Three proposed lower bounds for masses 1, 1 and ∞ and charges −1, −1/2 and 2

In the 3D continuum (ħ = 1), three particles with masses 1, 1 and ∞ and charges −1, −1/2 and 2 have
H = p₁²/2 + p₂²/2 + 1/(2r₁₂) − 2/r₁₃ − 1/r₂₃.
E is the bottom of the spectrum, with particle 3 fixed, with no exchange symmetry imposed.
Test these claims.
(a) The exact ground state has ⟨1/r₁₂⟩ ≥ 1/(⟨r₁₃⟩ + ⟨r₂₃⟩), and 1s orbitals have ⟨r⟩ = 3/4 and 3/2, so E ≥ −5/2 + (1/2)/(3/4 + 3/2).
(b) In the bare ground state ⟨r₁₂⟩ = 185/108, so Cauchy–Schwarz bounds 1/(2r₁₂) by (1/2)/(185/108) times its projector, and E ≥ −5/2 + (1/2)/(185/108).
(c) The state exp(−2r₁₃ − r₂₃) minimizes the rest of H, and any change to it costs energy, so adding its repulsion gives E ≥ −5/2 + (1/2)·22/27.

Final and intermediate bounds are rounded outwards (lower ones down, upper ones up) unless marked otherwise, with their coefficients rounded in the safe direction. Gaps come from the printed bounds.

1. A trial state. Any state's mean energy bounds E from above. Put r₁₂ = x + y, r₁₃ = x + z, r₂₃ = y + z, with volume r₁₂r₁₃r₂₃ dx dy dz. For the weight exp(−αx − βy − γz), let Π = αβγ. In units of 1/Π³, the overlap (the integral of 1) is 2(α + β + γ)(αβ + αγ + βγ) − 4Π, and the integral of 1/r₁₂ is 2α²β² + (α + β + γ)Π. By parts, ψ = e^(−F) has ⟨p²⟩ = ⟨∇²F⟩/2. Take ψ = exp(−13r₁₃/2 − 2r₂₃).
ψ² has (α, β, γ) = (13, 4, 17), Π = 884 and overlap 2·34·341 − 4·884 = 19652. 1/r₁₂ gives 2·52² + 30056 = 35464, 1/r₁₃ gives 2·221² + 30056 = 127738 and 1/r₂₃ gives 2·68² + 30056 = 39304.
Then p₁² gives (13/2)·127738 = 830297 and p₂² gives 2·39304 = 78608. The kinetic energy is (1/2)·830297 + (1/2)·78608 = 908905/2 and the net attraction is −(1/2)·35464 + 2·127738 + 39304 = 277048.
Multiplying the exponents by λ gives ⟨H⟩ ≤ 23.125λ² − 14.0976λ. At λ ≈ 0.3048, E ≤ −14.0976²/(4·23.125) ≤ −2.1485.

2. A bound that holds. Without 1/(2r₁₂) the ground state is exp(−2r₁₃ − r₂₃), at −2 − 1/2 = −5/2, and the next level is 3/8 higher. The bare ground state has ⟨r₁₂⟩ = 3/4 + 3/2 − (3·2² + 7·2 + 3·1²)/(2·3³) = 185/108, so by Cauchy–Schwarz 1/(2r₁₂) is at least (1/2)/(185/108) times its projector. That lifts this one state and leaves the next level where it is.
E ≥ −5/2 + min((1/2)/(185/108), 3/8) = −817/370 ≥ −2.2082.

3. The claims.
(a) comes to −2.2777 (rounded up). That's true, as E ≥ −2.2082, but the argument fails. Those radii belong to the bare orbitals, and nothing here bounds the exact state's.
(b) comes to −2.2082 (rounded down), and is sound. States orthogonal to the bare one get no repulsion from the projector, and start 3/8 higher, which is at least (1/2)/(185/108) ≈ 0.2919.
(c) comes to −2.0926 (rounded down), and is false: the trial state lies at least 0.0559 below it. A small change costs only at second order, and lowers the repulsion at first order. First-order perturbation theory is an upper bound.

Result: −2.2082 ≤ E ≤ −2.1485. Relative to the trial state's total binding, 2.1485, the gaps are 2.8% (Bazley) and 2.8% (claim (b)).